Raising a lower bound one three-body moment at a time: 6 electrons in 5 orbitals of sulfine

Sulfine (CH₂OS, SMILES C=S=O). Bond lengths in Å: C–S 1.63; S–O 1.46; C–H5 1.07. We keep 6 electrons in 5 delocalized RHF/def2-SVP orbitals, named by their main parts, and freeze the other 26. Filled in the mean field: 1 = σ(C–H5), 2 = p(O) + π(C–S), 3 = p(O) − π(C–S). Empty: 4 = π*(C–S–O), 5 = σ*(C–H5).

Let a_p and b_p remove an up and a down electron from orbital p, and E_pq = a_p†a_q + b_p†b_q. Then H = Σ h_pq E_pq + ½ Σ (pq|rs) (E_pq E_rs − δ_qr E_ps) is defined by these rounded integrals, with h_pq = h_qp and (pq|rs) = (qp|rs) = (rs|pq). Any others are set to zero. That can drop small repulsion integrals, apart from their mean field, which we add to h. With that and the rounding, this H is only a model of the active space. Energies are in millihartree.
h11 = −2553, h22 = −2138, h33 = −2028, h44 = −1885, h55 = −1618, h15 = −158, h23 = 7, h24 = −72, h34 = 107
(11|11) = 706, (11|22) = 236, (11|33) = 327, (11|44) = 365, (11|55) = 643, (22|22) = 459, (22|33) = 378, (22|44) = 355, (22|55) = 230, (33|33) = 386, (33|44) = 374, (33|55) = 319, (44|44) = 409, (44|55) = 357, (55|55) = 643
(12|12) = 3, (13|13) = 16, (14|14) = 23, (15|15) = 151, (23|23) = 122, (24|24) = 70, (25|25) = 2, (34|34) = 114, (35|35) = 10, (45|45) = 16
(11|15) = 10, (11|23) = −62, (11|24) = 38, (11|34) = −122, (22|15) = 25, (22|23) = 85, (22|24) = 9, (22|34) = 85, (33|15) = 55, (33|23) = 25, (33|24) = 35, (44|15) = 74, (44|23) = −28, (44|34) = −32, (55|15) = −11, (55|23) = −61, (55|24) = 35, (55|34) = −117
(12|13) = −6, (12|14) = 7, (12|25) = 2, (12|35) = −4, (12|45) = 5, (13|14) = −19, (13|25) = −4, (13|35) = 10, (13|45) = −14, (14|25) = 5, (14|35) = −13, (14|45) = 17, (15|23) = −23, (15|24) = 9, (15|34) = −39, (23|24) = 53, (23|34) = 75, (24|34) = −15, (25|35) = −4, (25|45) = 5, (35|45) = −12

E₀ is the lowest energy of this finite-basis H for N↑ = 3 up and N↓ = 3 down electrons. Write u_p = a_p†a_p and d_p = b_p†b_p for the occupations. ⟨H⟩ is linear in the moments, the expectation values of normal-ordered products, which make up the reduced density matrices (RDMs). As H is real, we can take the state to be real, so that a product and its adjoint have the same moment. We also average every state over exchanging up and down, so that ⟨d1⟩ = ⟨u1⟩ and so on. Minimizing ⟨H⟩ over all values of the moments that meet a chosen set of necessary conditions is a semidefinite program, and gives a lower bound (the variational 2-RDM method, or bootstrap).

The N-representability conditions that we impose are:
- Sum rules: ⟨(N↑ − 3)X⟩ = ⟨(N↓ − 3)X⟩ = 0, where X is 1, a_p†a_q or b_p†b_q.
- Products of occupations have the moments of some probability distribution over determinants. Any other moment has the box bounds ±0.5.
- The square O†O has ⟨O†O⟩ ≥ 0 for every real combination O of the operators in a chosen basis, so that their moment matrix ⟨A†B⟩ is positive semidefinite. It has a block for each way of changing N↑ and N↓, up to exchanging them: a†a (with b†b and 1), a†b, aa, ba, a†a†, a†b†, a and a†. Complete blocks give the P (pair), Q (hole pair) and G (particle–hole) conditions.

This H is small enough to diagonalize, so we do that first. To make a trial state, we take the main kets of the exact lowest state, and optimize and round their amplitudes. This trial state, which we don't normalize, gives an upper bound. In its kets, pq creates the singlet pair a_p†b_q† + a_q†b_p†, and pp creates a_p†b_p†.
ψ = 200|11 22 33⟩ − 47|11 22 44⟩ − 17|22 33 55⟩ − 11|11 33 44⟩ − 8|11 23 44⟩ − 5|11 24 33⟩ − 4|13 22 45⟩ + 4|22 44 55⟩ − 3|11 22 34⟩ − 3|22 33 44⟩ + |12 33 45⟩ + |15 22 34⟩ + |23 44 55⟩
Its energy is U ≈ −8452.869, and its correlation energy, counted from its first ket, is 48. The orbitals hold 1.98, 1.99, 1.89, 0.12 and 0.02 electrons. By the gap we mean U minus the lower bound, and by a gain or loss a rise or fall of the lower bound.

Let T be a product that moves one or two electrons, and let Π project on a pattern of occupations of some spin orbitals that T leaves alone, its spectators. The Cauchy–Schwarz inequality gives |⟨ΠT⟩| ≤ √(⟨ΠT†T⟩⟨ΠTT†⟩), which is the condition from a 2×2 moment matrix. For T = a1†a2, say, T†T = u2(1 − u1) and TT† = u1(1 − u2). So the right side has the probabilities of the determinants that ΠT acts on and leads to, and our distribution gives both. With one spectator for a T that moves two electrons, or two for a T that moves one, the left sides for all the patterns share a single new three-body moment z: the average of T times the spectators' occupations. Each confines z to an interval, and if the intervals don't meet, the minimizer is ruled out.

We start with these operators in the basis:
Complete blocks: aa, ba, a†a†, a†b†
The bound is then −8484.1.

At each step we add one three-body moment with its inequalities. A candidate's conflict is the highest lower end of its intervals minus the lowest upper end, which is never positive in a true state. We work it out for every new moment whose patterns can all occur. Where it is positive, we shortlist the moments with the largest conflicts, the best by a cheap score that uses ψ, and a few at random. We try each candidate by solving again, and keep the best. Those that we show or work through are picked afterwards: the winner, and a random sample of the others. Choices are made before rounding, and ties or very near ties are broken arbitrarily. Gains, losses and computed bounds follow from the rounded gaps, so a very small gain or loss shows as zero. Moments, matrix entries, weights and other diagnostics are each rounded from unrounded values, so they can disagree in the last digits, or show as zero when small. Numbers are computed in floating point unless they are called proved. Proved bounds are rounded outwards, and the windows between them come from the printed numbers, as do percentages. By the minimizer we mean the optimal moments, taken near their analytic centre if they aren't unique.

Step 1. The gap is 31.2. We try 15 candidates, and show 11.
The off-diagonal moments that lower the minimizer's energy most, relative to ψ, are ⟨a1†b1†b5a5⟩ = −0.15 (−0.08 in ψ; coefficient 302 in ⟨H⟩, counting every term with this moment), ⟨a1†b3†b4a5⟩ = 0.14 (0.02 in ψ; coefficient −156 in ⟨H⟩), ⟨a1†a3†a5a4⟩ = −0.15 (0.00 in ψ; coefficient 104 in ⟨H⟩) and ⟨a3†a4⟩ = −0.020 (−0.012 in ψ; coefficient 428 in ⟨H⟩).
The minimizer's likeliest determinants, leaving out mirror images, have these probabilities (and in ψ): u1u2u3d1d2d3 0.93 (0.93), u1u2u4d1d2d4 0.035 (0.051), u2u4u5d2d4d5 0.023 (0.0004), u1u3u4d1d3d4 0.0019 (0.0028), u1u2u3d1d3d4 0.0010 (0.0006), u3u4u5d3d4d5 0.0006 (0.0000), u1u2u3d1d2d4 0.0005 (0.0002).
(a) Take T = a1†b2†b3a5 and z = ⟨u2T⟩. The minimizer has ⟨T⟩ = 0.00516 (0.000 in ψ; coefficient −92 in ⟨H⟩).
For u2 = 1, |z| ≤ √(0.000483 × 0.03527) = 0.00413.
For u2 = 0, |⟨T⟩ − z| ≤ √(0.000604 × 0.00063) = 0.00062, so 0.00454 ≤ z ≤ 0.00578.
The conflict is 0.00041, and adding z gains 0.0.
(b) Take T = a3†b3†b4a4 and z = ⟨u1T⟩. The minimizer has ⟨T⟩ = −0.231 (−0.221 in ψ; coefficient 228 in ⟨H⟩).
For u1 = 1, |z| ≤ √(0.0348 × 0.934) = 0.180.
For u1 = 0, |⟨T⟩ − z| ≤ √(0.023 × 0.00027) = 0.002, so −0.233 ≤ z ≤ −0.229.
The conflict is 0.049, and adding z gains 5.6.
Other candidates:
T | spectators | conflict | gain
a1†a3†a5a4 | d1 | 0.15 | 9.9
a1†a3†a5a4 | d5 | 0.15 | 9.7
a1†b1†b5a5 | u4 | 0.10 | 10.5
a1†b3†b4a5 | u3 | 0.12 | 5.5
a1†b3†b4a5 | u4 | 0.12 | 6.1
a1†b3†b4a5 | d1 | 0.14 | 8.9
a2†b3†b4a4 | d5 | 0.010 | 0.1
a3†b3†b4a4 | u5 | 0.048 | 5.7
a4†b4†b5a5 | u1 | 0.0055 | 0.1
We keep T = a1†b1†b5a5 with spectator u4.

Step 2. The gap is 20.69. We try 15 candidates, and show 6.
(a) Take T = a1†a3†a5a4 and z = ⟨d1T⟩. The minimizer has ⟨T⟩ = −0.088 (0.00 in ψ; coefficient 104 in ⟨H⟩).
For d1 = 1, |z| ≤ √(0 × 0.91) = 0.000.
For d1 = 0, |⟨T⟩ − z| ≤ √(0.0087 × 0) = 0.000, so −0.088 ≤ z ≤ −0.088.
The conflict is 0.088, and adding z gains 2.91.
(b) Take T = a1†b3†b4a5 and z = ⟨u3T⟩. The minimizer has ⟨T⟩ = 0.084 (0.02 in ψ; coefficient −156 in ⟨H⟩).
For u3 = 1, |z| ≤ √(0.00043 × 0.91) = 0.020.
For u3 = 0, |⟨T⟩ − z| ≤ √(0.0083 × 0.00030) = 0.002, so 0.082 ≤ z ≤ 0.086.
The conflict is 0.062, and adding z gains 1.04.
Other candidates:
T | spectators | conflict | gain
a1†a3†a5a4 | d4 | 0.068 | 1.24
a1†a3†a5a4 | d5 | 0.088 | 2.91
a1†b1†b4a4 | u5 | 0.062 | 1.13
a1†b2†b5a4 | u5 | 0.0078 | 0.02
We keep T = a1†a3†a5a4 with spectator d1.

Step 3. The gap is 17.78. We try 15 candidates, and show 10.
Off the diagonal, the energy is lowered most by ⟨a1†b3†b4a5⟩ = 0.08 (0.02 in ψ; coefficient −156 in ⟨H⟩), ⟨a1†b1†b5a5⟩ = −0.109 (−0.084 in ψ; coefficient 302 in ⟨H⟩), ⟨a1†a3†a5a4⟩ = −0.08 (0.00 in ψ; coefficient 104 in ⟨H⟩) and ⟨a3†b3†b4a4⟩ = −0.250 (−0.221 in ψ; coefficient 228 in ⟨H⟩).
(a) Take T = a1†b1†b4a3 and z = ⟨u4T⟩. The minimizer has ⟨T⟩ = −0.00083 (−0.0002 in ψ; coefficient −76 in ⟨H⟩).
For u4 = 1, |z| ≤ √(0.00053 × 0.000255) = 0.00037.
For u4 = 0, |⟨T⟩ − z| ≤ √(0.00046 × 0) = 0.00000, so −0.00083 ≤ z ≤ −0.00083.
The conflict is 0.00046, and adding z gains 0.03.
(b) Take T = a1†b3†b4a5 and z = ⟨u3T⟩. The minimizer has ⟨T⟩ = 0.085 (0.02 in ψ; coefficient −156 in ⟨H⟩).
For u3 = 1, |z| ≤ √(0.00046 × 0.91) = 0.020.
For u3 = 0, |⟨T⟩ − z| ≤ √(0.0082 × 0.00025) = 0.001, so 0.084 ≤ z ≤ 0.086.
The conflict is 0.064, and adding z gains 1.89.
Other candidates:
T | spectators | conflict | gain
a1†a3†a5a4 | d3 | 0.053 | 0.72
a1†a3†a5a4 | d4 | 0.057 | 0.80
a1†a4†a5a3 | d1 | 0.017 | 1.22
a1†a4†a5a3 | d4 | 0.017 | 1.08
a1†b1†b4a4 | u5 | 0.031 | 0.60
a1†b3†b4a5 | u4 | 0.067 | 1.88
a1†b4†b3a5 | u4 | 0.015 | 0.48
a1†b4†b3a5 | d5 | 0.013 | 0.57
We keep T = a1†b3†b4a5 with spectator u3.

Step 4. The gap is 15.89. We try 15 candidates, and show 8.
The minimizer's likeliest determinants, leaving out mirror images, have these probabilities (and in ψ): u1u2u3d1d2d3 0.91 (0.93), u1u2u4d1d2d4 0.064 (0.051), u2u3u5d2d3d5 0.0069 (0.0067), u2u3u5d2d4d5 0.0032 (0.0000), u1u3u4d1d3d4 0.0031 (0.0028), u1u2u4d2d4d5 0.0027 (0.0000), u1u2u3d1d3d4 0.0011 (0.0006).
(a) Take T = a3†a4 and z = ⟨u5d4T⟩. The minimizer has ⟨T⟩ = −0.0214 (−0.012 in ψ; coefficient 428 in ⟨H⟩), ⟨u5T⟩ = −0.0052 (0.000 in ψ; coefficient −420 in ⟨H⟩) and ⟨d4T⟩ = 0.0061 (0.002 in ψ; coefficient −128 in ⟨H⟩).
For u5 = 1 and d4 = 1, |z| ≤ √(0.0035 × 0.00316) = 0.0033.
For u5 = 1 and d4 = 0, |⟨u5T⟩ − z| ≤ √(0.00321 × 0.0069) = 0.0047, so −0.0099 ≤ z ≤ −0.0005.
For u5 = 0 and d4 = 1, |⟨d4T⟩ − z| ≤ √(0.0676 × 0.00128) = 0.0093, so −0.0032 ≤ z ≤ 0.0154.
For u5 = 0 and d4 = 0, |⟨T⟩ − ⟨u5T⟩ − ⟨d4T⟩ + z| ≤ √(0.000139 × 0.909) = 0.0112, so 0.0111 ≤ z ≤ 0.0335.
The conflict is 0.0116, and adding z gains 0.02.
(b) Take T = a1†a4†a5a3 and z = ⟨d1T⟩. The minimizer has ⟨T⟩ = −0.026 (0.008 in ψ; coefficient 100 in ⟨H⟩).
For d1 = 1, |z| ≤ √(0 × 0.065) = 0.000.
For d1 = 0, |⟨T⟩ − z| ≤ √(0.010 × 0.0028) = 0.005, so −0.031 ≤ z ≤ −0.021.
The conflict is 0.021, and adding z gains 1.37.
Other candidates:
T | spectators | conflict | gain
a1†b3†b1a4 | d4 | 0.0027 | 0.01
a1†b3†b5a4 | d1 | 0.036 | 0.37
a1†b4†b3a5 | d1 | 0.016 | 0.79
a1†b4†b3a5 | d5 | 0.016 | 0.79
a2†b5†b3a5 | d4 | 0.0028 | 0.01
a3†b5†b4a5 | d2 | 0.0018 | 0.02
We keep T = a1†a4†a5a3 with spectator d1.

Step 5. The gap is 14.52. We try 15 candidates, and show 11.
Off the diagonal, the energy is lowered most by ⟨a1†b1†b5a5⟩ = −0.107 (−0.084 in ψ; coefficient 302 in ⟨H⟩), ⟨a1†b3†b4a5⟩ = 0.06 (0.02 in ψ; coefficient −156 in ⟨H⟩), ⟨a3†b3†b4a4⟩ = −0.245 (−0.221 in ψ; coefficient 228 in ⟨H⟩) and ⟨a1†a3†a5a4⟩ = −0.05 (0.00 in ψ; coefficient 104 in ⟨H⟩).
(a) Take T = a1†b1†b4a4 and z = ⟨u5T⟩. The minimizer has ⟨T⟩ = −0.037 (−0.014 in ψ; coefficient 46 in ⟨H⟩).
For u5 = 1, |z| ≤ √(0.0017 × 0) = 0.000.
For u5 = 0, |⟨T⟩ − z| ≤ √(0 × 0.91) = 0.000, so −0.037 ≤ z ≤ −0.037.
The conflict is 0.037, and adding z gains 0.77.
(b) Take T = a1†b2†b4a5 and z = ⟨d5T⟩. The minimizer has ⟨T⟩ = −0.0169 (−0.005 in ψ; coefficient 36 in ⟨H⟩).
For d5 = 1, |z| ≤ √(0.00085 × 0.00092) = 0.0009.
For d5 = 0, |⟨T⟩ − z| ≤ √(0 × 0.91) = 0.0000, so −0.0169 ≤ z ≤ −0.0169.
The conflict is 0.0160, and adding z gains 0.02.
Other candidates:
T | spectators | conflict | gain
a3†a4 | d1, d4 | 0.018 | 0.05
a3†a4 | d4, d5 | 0.018 | 0.05
a1†b1†b3a3 | u5 | 0.012 | 0.75
a1†b2†b5a3 | d3 | 0.00032 | 0.00
a1†b3†b5a4 | u2 | 0.039 | 0.40
a1†b3†b5a4 | u5 | 0.039 | 0.54
a1†b3†b5a4 | d1 | 0.039 | 0.44
a1†b3†b5a4 | d4 | 0.038 | 0.52
a1†b4†b3a5 | d1 | 0.014 | 0.70
We keep T = a1†b1†b4a4 with spectator u5.

Step 6. The gap is 13.75. We try 15 candidates, and show 8.
(a) Take T = a1†b3†b5a4 and z = ⟨u3T⟩. The minimizer has ⟨T⟩ = 0.0378 (0.019 in ψ; coefficient −52 in ⟨H⟩).
For u3 = 1, |z| ≤ √(0.000456 × 0.914) = 0.0204.
For u3 = 0, |⟨T⟩ − z| ≤ √(0 × 0.000025) = 0.0000, so 0.0378 ≤ z ≤ 0.0378.
The conflict is 0.0174, and adding z gains 0.08.
(b) Take T = a1†b3†b5a4 and z = ⟨d2T⟩. The minimizer has ⟨T⟩ = 0.0378 (0.019 in ψ; coefficient −52 in ⟨H⟩).
For d2 = 1, |z| ≤ √(0.000422 × 0.913) = 0.0196.
For d2 = 0, |⟨T⟩ − z| ≤ √(0.000034 × 0.0010) = 0.0002, so 0.0376 ≤ z ≤ 0.0380.
The conflict is 0.0180, and adding z gains 0.08.
Other candidates:
T | spectators | conflict | gain
a3†a4 | d1, d4 | 0.020 | 0.06
a3†a4 | d4, d5 | 0.020 | 0.06
a1†b3†b5a4 | u5 | 0.038 | 0.51
a1†b3†b5a4 | d1 | 0.032 | 0.30
a1†b4†b3a5 | d1 | 0.014 | 0.72
a1†b4†b3a5 | d5 | 0.014 | 0.72
We keep T = a1†b4†b3a5 with spectator d1.

Step 7. The gap is 13.03. We try 15 candidates, and show 6.
Off the diagonal, the energy is lowered most by ⟨a1†b1†b5a5⟩ = −0.104 (−0.084 in ψ; coefficient 302 in ⟨H⟩), ⟨a1†b3†b4a5⟩ = 0.06 (0.02 in ψ; coefficient −156 in ⟨H⟩), ⟨a1†a3†a5a4⟩ = −0.06 (0.00 in ψ; coefficient 104 in ⟨H⟩) and ⟨a3†a4⟩ = −0.024 (−0.012 in ψ; coefficient 428 in ⟨H⟩).
The minimizer's likeliest determinants, leaving out mirror images, have these probabilities (and in ψ): u1u2u3d1d2d3 0.91 (0.93), u1u2u4d1d2d4 0.057 (0.051), u2u3u5d2d3d5 0.0069 (0.0067), u1u3u4d1d3d4 0.0033 (0.0028), u1u2u4d2d4d5 0.0030 (0.0000), u2u3u5d2d4d5 0.0019 (0.0000), u1u2u4d2d3d5 0.0010 (0.0006).
(a) Take T = a1†a3†a5a4 and z = ⟨d4T⟩. The minimizer has ⟨T⟩ = −0.0602 (0.00 in ψ; coefficient 104 in ⟨H⟩).
For d4 = 1, |z| ≤ √(0.0040 × 0.00134) = 0.0023.
For d4 = 0, |⟨T⟩ − z| ≤ √(0.002350 × 0.915) = 0.0464, so −0.1066 ≤ z ≤ −0.0138.
The conflict is 0.0115, and adding z gains 0.06.
(b) Take T = a2†b3†b4a4 and z = ⟨u1T⟩. The minimizer has ⟨T⟩ = 0.0361 (0.0377 in ψ; coefficient −60 in ⟨H⟩).
For u1 = 1, |z| ≤ √(0.000395 × 0.915) = 0.0190.
For u1 = 0, |⟨T⟩ − z| ≤ √(0.00107 × 0.0069) = 0.0027, so 0.0334 ≤ z ≤ 0.0388.
The conflict is 0.0144, and adding z gains 0.12.
Other candidates:
T | spectators | conflict | gain
a2†a3 | d1, d4 | 0.00021 | 0.00
a2†a3 | d3, d5 | 0.018 | 0.69
a1†a2†a5a4 | d4 | 0.015 | 0.03
a1†b3†b5a4 | u3 | 0.016 | 0.07
We keep T = a2†a3 with spectators d3 and d5.

Step 8. The gap is 12.34. We try 15 candidates, and show 6.
(a) Take T = a1†b3†b5a4 and z = ⟨u5T⟩. The minimizer has ⟨T⟩ = 0.044 (0.019 in ψ; coefficient −52 in ⟨H⟩).
For u5 = 1, |z| ≤ √(0.00000013 × 0) = 0.000.
For u5 = 0, |⟨T⟩ − z| ≤ √(0 × 0.92) = 0.000, so 0.044 ≤ z ≤ 0.044.
The conflict is 0.044, and adding z gains 0.75.
(b) Take T = a1†b3†b5a4 and z = ⟨d1T⟩. The minimizer has ⟨T⟩ = 0.044 (0.019 in ψ; coefficient −52 in ⟨H⟩).
For d1 = 1, |z| ≤ √(0.00000013 × 0.92) = 0.000.
For d1 = 0, |⟨T⟩ − z| ≤ √(0 × 0) = 0.000, so 0.044 ≤ z ≤ 0.044.
The conflict is 0.044, and adding z gains 0.52.
Other candidates:
T | spectators | conflict | gain
a3†a4 | d4, d5 | 0.0069 | 0.02
a1†b3†b5a4 | u3 | 0.043 | 0.33
a1†b3†b5a4 | d2 | 0.044 | 0.33
a1†b4†b5a3 | u4 | 0.020 | 0.08
We keep T = a1†b3†b5a4 with spectator u5.

Step 9. The gap is 11.59. We try 15 candidates, and show 10.
Off the diagonal, the energy is lowered most by ⟨a1†b3†b4a5⟩ = 0.06 (0.02 in ψ; coefficient −156 in ⟨H⟩), ⟨a3†a4⟩ = −0.025 (−0.012 in ψ; coefficient 428 in ⟨H⟩), ⟨a1†a3†a5a4⟩ = −0.06 (0.00 in ψ; coefficient 104 in ⟨H⟩) and ⟨a3†b3†b4a4⟩ = −0.243 (−0.221 in ψ; coefficient 228 in ⟨H⟩).
(a) Take T = a2†a4 and z = ⟨d3d4T⟩. The minimizer has ⟨T⟩ = −0.0290 (−0.023 in ψ; coefficient −288 in ⟨H⟩), ⟨d3T⟩ = −0.0272 (−0.022 in ψ; coefficient 140 in ⟨H⟩) and ⟨d4T⟩ = 0.0033 (0.0007 in ψ; coefficient 0 in ⟨H⟩).
For d3 = 1 and d4 = 1, |z| ≤ √(0.0034 × 0.00127) = 0.0021.
For d3 = 1 and d4 = 0, |⟨d3T⟩ − z| ≤ √(0.001156 × 0.917) = 0.0326, so −0.0598 ≤ z ≤ 0.0054.
For d3 = 0 and d4 = 1, |⟨d4T⟩ − z| ≤ √(0.00136 × 0.0045) = 0.0025, so 0.0008 ≤ z ≤ 0.0058.
For d3 = 0 and d4 = 0, |⟨T⟩ − ⟨d3T⟩ − ⟨d4T⟩ + z| ≤ √(0 × 0) = 0.0000, so 0.0051 ≤ z ≤ 0.0051.
The conflict is 0.0030, and adding z gains 0.13.
(b) Take T = a1†b4†b5a3 and z = ⟨u4T⟩. The minimizer has ⟨T⟩ = 0.0163 (0.006 in ψ; coefficient −56 in ⟨H⟩).
For u4 = 1, |z| ≤ √(0.000118 × 0.061) = 0.0027.
For u4 = 0, |⟨T⟩ − z| ≤ √(0.0051 × 0.00012) = 0.0008, so 0.0155 ≤ z ≤ 0.0171.
The conflict is 0.0128, and adding z gains 0.03.
Other candidates:
T | spectators | conflict | gain
a2†a4 | d4, d5 | 0.0039 | 0.05
a1†a2†a5a4 | d4 | 0.016 | 0.00
a1†b2†b4a5 | u4 | 0.011 | 0.00
a1†b2†b5a4 | d4 | 0.011 | 0.03
a1†b3†b4a5 | d1 | 0.0042 | 0.02
a3†b3†b5a5 | u2 | 0.014 | 0.04
a1†b4†b5a3 | u5 | 0.013 | 0.04
a1†b4†b5a3 | d1 | 0.013 | 0.04
We keep T = a2†a4 with spectators d3 and d4.

With 9 three-body moments, the bound is −8464.33 and the gap is 11.46. We stop here, because our limited search finds no candidate that gains much, though a wider one might. This is what each of the earlier moments is now worth:
T | spectators | gain when added | loss if removed now
a1†b1†b5a5 | u4 | 10.5 | 4.24
a1†a3†a5a4 | d1 | 2.91 | 3.08
a1†b3†b4a5 | u3 | 1.89 | 3.16
a1†a4†a5a3 | d1 | 1.37 | 1.28
a1†b1†b4a4 | u5 | 0.77 | 0.74
a1†b4†b3a5 | d1 | 0.72 | 1.32
a2†a3 | d3, d5 | 0.69 | 0.98
a1†b3†b5a4 | u5 | 0.75 | 0.77
For comparison, complete P, Q and G conditions with our distribution over determinants but none of these inequalities would leave a gap of 1.952. Adding the T1 and T2 conditions as well, ⟨O†O + OO†⟩ ≥ 0 for every cubic O, would leave 0.289.

The sum-of-squares certificate for the conditions that we chose, rounded to rational numbers and verified in exact arithmetic, proves E₀ ≥ −8464.33.

With the trial state, we have proved −8464.33 ≤ E₀ ≤ −8452.86, a window of 11.47, or 24% of ψ's correlation energy. Our earlier diagonalization gave E₀ ≈ −8453.15, so the lower bound is off by 11.18 and the upper by 0.29.